Adsorbed layer on the centred rectangular lattice, with V₁, V₂ and W

The infinite centred rectangular lattice consists of the integer points (x, y) with x + y even, with metric R² = x² + 2y². Each site has an occupation n = 0 or 1, and H = Σ V nᵢnⱼ + Σ W nᵢnⱼnₖ, counting each pair once, with couplings labelled by symmetry class. The particles model adatoms on the long-bridge sites of a bcc(110) face, ignoring any lower symmetry of the substrate. W acts on every image of the triangle (0,0), (1,1), (0,2) (2 per site).

class | R² | example | pairs per site
1 | 3 | (0,0) to (1,1) | 2
2 | 4 | (0,0) to (2,0) | 1

Bound the least energy per site E₀ at each coverage θ from 0 to 1, for (V₁, V₂, W) = (8, 7, −2), (10, 6, −3), (3, 2, −1), (12, 3, 2), (10, 5, 1), (8, 2, 1), (20, 21, 4), (10, −5, 1) and (5, −1, −3).

With spatial averages θ = ⟨n⟩, P = ⟨nᵢnⱼ⟩ and T = ⟨nᵢnⱼnₖ⟩, the energy per site is E = 2V₁P₁ + V₂P₂ + 2WT. An inequality that holds in every state of a small cluster can be averaged over all the cluster's symmetry images. That makes it a linear constraint on these moments in any configuration, periodic or not. Below, a, b, c, … are the values on a cluster's sites, in order, and brackets give the classes of their pairs. Coexisting domains of two structures attain the chord between their points (θ, E). Kanamori's method proves a chord to be E₀ by writing E minus the chord as a sum of nonnegative terms.

For (8, 7, −2), E = 16P₁ + 7P₂ − 4T. A search of periodic cells suggests these structures, with moments (θ, P₁, P₂, T):
I: the empty lattice; (0, 0, 0, 0); E = 0
II: particles only where x ≡ 0 mod 3 (3-site cell); (1/3, 0, 0, 0); E = 0
III: particles only where x ≡ 0, 1 mod 4 (4-site cell); (1/2, 1/4, 0, 1/4); E = 3
IV: vacancies only where x ≡ 0 mod 3 (3-site cell); (2/3, 1/3, 1/3, 1/3); E = 19/3
V: the full lattice; (1, 1, 1, 1); E = 19

On the triangle a (0,0), b (1,1), c (0,2) [ab, bc in class 1; abc in T], ⟨ab(1−c) + bc(1−a)⟩ = 2P₁ − 2T, so L₁ = P₁ − T ≥ 0.
Chord I–II is exact, as E = 4L₁ + 12P₁ + 7P₂ ≥ 0.
On the triangle a (0,0), b (2,0), c (1,1) [ac, bc in class 1; ab in 2], the integer N = a+b+c has ⟨N⟩ = 3θ and ⟨N²⟩ = 3θ + 4P₁ + 2P₂, so (N−1)(N−2) ≥ 0 gives L₂ = 1 − 3θ + 2P₁ + P₂ ≥ 0.
Chord II–III is exact, as E − (18θ − 6) = 4L₁ + 6L₂ + P₂ ≥ 0.
On (0,0), (2,0) [in class 2], L₃ = ⟨(1−a)(1−b)⟩ = 1 − 2θ + P₂ ≥ 0.
Chord III–IV is exact, as E − (20θ − 7) = 4L₁ + 6L₂ + L₃ ≥ 0.
On (0,0), (1,1) [in class 1], L₄ = ⟨(1−a)(1−b)⟩ = 1 − 2θ + P₁ ≥ 0.
Chord IV–V is exact, as E − (38θ − 19) = 4L₁ + 7L₃ + 12L₄ ≥ 0.

So at chemical potential μ the ground state has θ = 1/3 for 0 < μ < 18, θ = 1/2 for 18 < μ < 20 and θ = 2/3 for 20 < μ < 38. A linear program at fixed θ also bounds E₀, starting from the range that the one-site moment leaves each term alone (Fréchet's inequalities). The table gives its bound at the θ of II, III and IV as larger clusters are admitted, and the worst gap there, relative to the 73/27 by which IV beats a random arrangement with the same θ, which has E = 244/27.

θ | 1/3 | 1/2 | 2/3 | gap
each term alone (Fréchet) | −4/3 | −2 | 5 | 185%
plus L on ≤ 3 sites | 0 | 3 | 19/3 | 0

For (10, 6, −3), E = 20P₁ + 6P₂ − 6T. The candidates are:
I: θ = 0, E = 0
II: θ = 1/3, E = 0
VI: particles only where x ≡ 0 mod 2 (2-site cell); (1/2, 0, 1/2, 0); E = 3
IV: θ = 2/3, E = 20/3
V: θ = 1, E = 20

Chord I–II is exact, as E = 6L₁ + 14P₁ + 6P₂ ≥ 0.
Chord II–VI is exact, as E − (18θ − 6) = 6L₁ + 6L₂ + 2P₁ ≥ 0.
Chord VI–IV is exact, as E − (22θ − 8) = 6L₁ + 6L₂ + 2L₄ ≥ 0.
Chord IV–V is exact, as E − (40θ − 20) = 6L₁ + 6L₃ + 14L₄ ≥ 0.
So θ = 1/3 for 0 < μ < 18, θ = 1/2 for 18 < μ < 22 and θ = 2/3 for 22 < μ < 40. At θ = 2/3 the linear program's bound, with Fréchet's inequalities always kept, drops from 20/3 to 14/3 without L₁. No other single L matters there.

For (3, 2, −1), E = 6P₁ + 2P₂ − 2T. The candidates are:
I: θ = 0, E = 0
II: θ = 1/3, E = 0
IV: θ = 2/3, E = 2
V: θ = 1, E = 6

Chord I–II is exact, as E = 2L₁ + 4P₁ + 2P₂ ≥ 0.
Chord II–IV is exact, as E − (6θ − 2) = 2L₁ + 2L₂ ≥ 0.
Chord IV–V is exact, as E − (12θ − 6) = 2L₁ + 2L₃ + 4L₄ ≥ 0.
So θ = 1/3 for 0 < μ < 6 and θ = 2/3 for 6 < μ < 12. At θ = 2/3 the linear program's bound drops from 2 to 4/3 without L₁. No other single L matters there.

For (12, 3, 2), E = 24P₁ + 3P₂ + 4T. The candidates are:
I: θ = 0, E = 0
II: θ = 1/3, E = 0
VI: θ = 1/2, E = 3/2
VII: vacancies only where y ≡ 0 mod 3 (3-site cell); (2/3, 1/3, 2/3, 0); E = 10
VIII: vacancies only at (0,0), with periods (2,2), (2,−2) (4-site cell); (3/4, 1/2, 1/2, 1/4); E = 29/2
V: θ = 1, E = 31

Chord I–II is exact, as E = 24P₁ + 3P₂ + 4T ≥ 0.
Chord II–VI is exact, as E − (9θ − 3) = 3L₂ + 18P₁ + 4T ≥ 0.
On the rhombus a (1,−1), b (0,0), c (2,0), d (1,1), add these lines, whose means follow the arrows:
  −2(a + d) − 3(b + c) → −10θ
  ab + ac + bd + cd → 4P₁
  2bc → 2P₂
  abd + acd → 2T
Over 2⁴ states the least sum is −4, so L₅ = 2 − 5θ + 2P₁ + P₂ + T ≥ 0.
Chord VI–VII is exact, as E − (51θ − 24) = 18L₄ + 3L₅ + T ≥ 0.
On the sites of L₁, L₆ = ⟨b(1−a)(1−c)⟩ = θ − 2P₁ + T ≥ 0.
Chord VII–VIII is exact, as E − (54θ − 26) = 20L₄ + 3L₅ + L₆ ≥ 0.
Chord VIII–V is exact, as E − (66θ − 35) = 3L₃ + 32L₄ + 4L₆ ≥ 0.
So θ = 1/3 for 0 < μ < 9, θ = 1/2 for 9 < μ < 51, θ = 2/3 for 51 < μ < 54 and θ = 3/4 for 54 < μ < 66.

For (10, 5, 1), E = 20P₁ + 5P₂ + 2T. The candidates are:
I: θ = 0, E = 0
II: θ = 1/3, E = 0
VI: θ = 1/2, E = 5/2
IV: θ = 2/3, E = 9
VIII: θ = 3/4, E = 13
V: θ = 1, E = 27

Chord I–II is exact, as E = 20P₁ + 5P₂ + 2T ≥ 0.
Chord II–VI is exact, as E − (15θ − 5) = 5L₂ + 10P₁ + 2T ≥ 0.
Chord VI–IV is exact, as E − (39θ − 17) = 3L₂ + 10L₄ + 2L₅ ≥ 0.
Chord IV–VIII is exact, as E − (48θ − 23) = 3L₃ + 16L₄ + 2L₅ ≥ 0.
Chord VIII–V is exact, as E − (56θ − 29) = 5L₃ + 24L₄ + 2L₆ ≥ 0.
So θ = 1/3 for 0 < μ < 15, θ = 1/2 for 15 < μ < 39, θ = 2/3 for 39 < μ < 48 and θ = 3/4 for 48 < μ < 56.

For (8, 2, 1), E = 16P₁ + 2P₂ + 2T. The candidates are:
I: θ = 0, E = 0
II: θ = 1/3, E = 0
VI: θ = 1/2, E = 1
VIII: θ = 3/4, E = 19/2
V: θ = 1, E = 20

Chord I–II is exact, as E = 16P₁ + 2P₂ + 2T ≥ 0.
Chord II–VI is exact, as E − (6θ − 2) = 2L₂ + 12P₁ + 2T ≥ 0.
Chord VI–VIII is exact, as E − (34θ − 16) = 12L₄ + 2L₅ ≥ 0.
Chord VIII–V is exact, as E − (42θ − 22) = 2L₃ + 20L₄ + 2L₆ ≥ 0.
So θ = 1/3 for 0 < μ < 6, θ = 1/2 for 6 < μ < 34 and θ = 3/4 for 34 < μ < 42.

For (20, 21, 4), E = 40P₁ + 21P₂ + 8T. The candidates are:
I: θ = 0, E = 0
II: θ = 1/3, E = 0
IX: particles only where x − y ≡ 0 mod 4 (2-site cell); (1/2, 1/4, 0, 0); E = 10
IV: θ = 2/3, E = 23
VIII: θ = 3/4, E = 65/2
V: θ = 1, E = 69

Chord I–II is exact, as E = 40P₁ + 21P₂ + 8T ≥ 0.
Chord II–IX is exact, as E − (60θ − 20) = 20L₂ + P₂ + 8T ≥ 0.
Chord IX–IV is exact, as E − (78θ − 29) = 12L₂ + L₃ + 8L₅ ≥ 0.
Chord IV–VIII is exact, as E − (114θ − 53) = 13L₃ + 24L₄ + 8L₅ ≥ 0.
Chord VIII–V is exact, as E − (146θ − 77) = 21L₃ + 56L₄ + 8L₆ ≥ 0.
So θ = 1/3 for 0 < μ < 60, θ = 1/2 for 60 < μ < 78, θ = 2/3 for 78 < μ < 114 and θ = 3/4 for 114 < μ < 146.

For (10, −5, 1), E = 20P₁ − 5P₂ + 2T. The candidates are:
I: θ = 0, E = 0
VI: θ = 1/2, E = −5/2
VII: θ = 2/3, E = 10/3
V: θ = 1, E = 17

On the sites of L₃, L₇ = ⟨b(1−a)⟩ = θ − P₂ ≥ 0.
Chord I–VI is exact, as E + 5θ = 5L₇ + 20P₁ + 2T ≥ 0.
Chord VI–VII is exact, as E − (35θ − 20) = 20L₄ + 5L₇ + 2T ≥ 0.
Chord VII–V is exact, as E − (41θ − 24) = 24L₄ + 2L₆ + 5L₇ ≥ 0.
So θ = 1/2 for −5 < μ < 35 and θ = 2/3 for 35 < μ < 41.

For (5, −1, −3), E = 10P₁ − P₂ − 6T. The candidates are:
I: θ = 0, E = 0
VI: θ = 1/2, E = −1/2
V: θ = 1, E = 3

Chord I–VI is exact, as E + θ = 6L₁ + L₇ + 4P₁ ≥ 0.
Chord VI–V is exact, as E − (7θ − 4) = 6L₁ + 4L₄ + L₇ ≥ 0.
So θ = 1/2 for −1 < μ < 7. At θ = 1/2 the linear program's bound drops from −1/2 to −7/2 without L₁. No other single L matters there.

The searches whose results were kept took 0.5 s.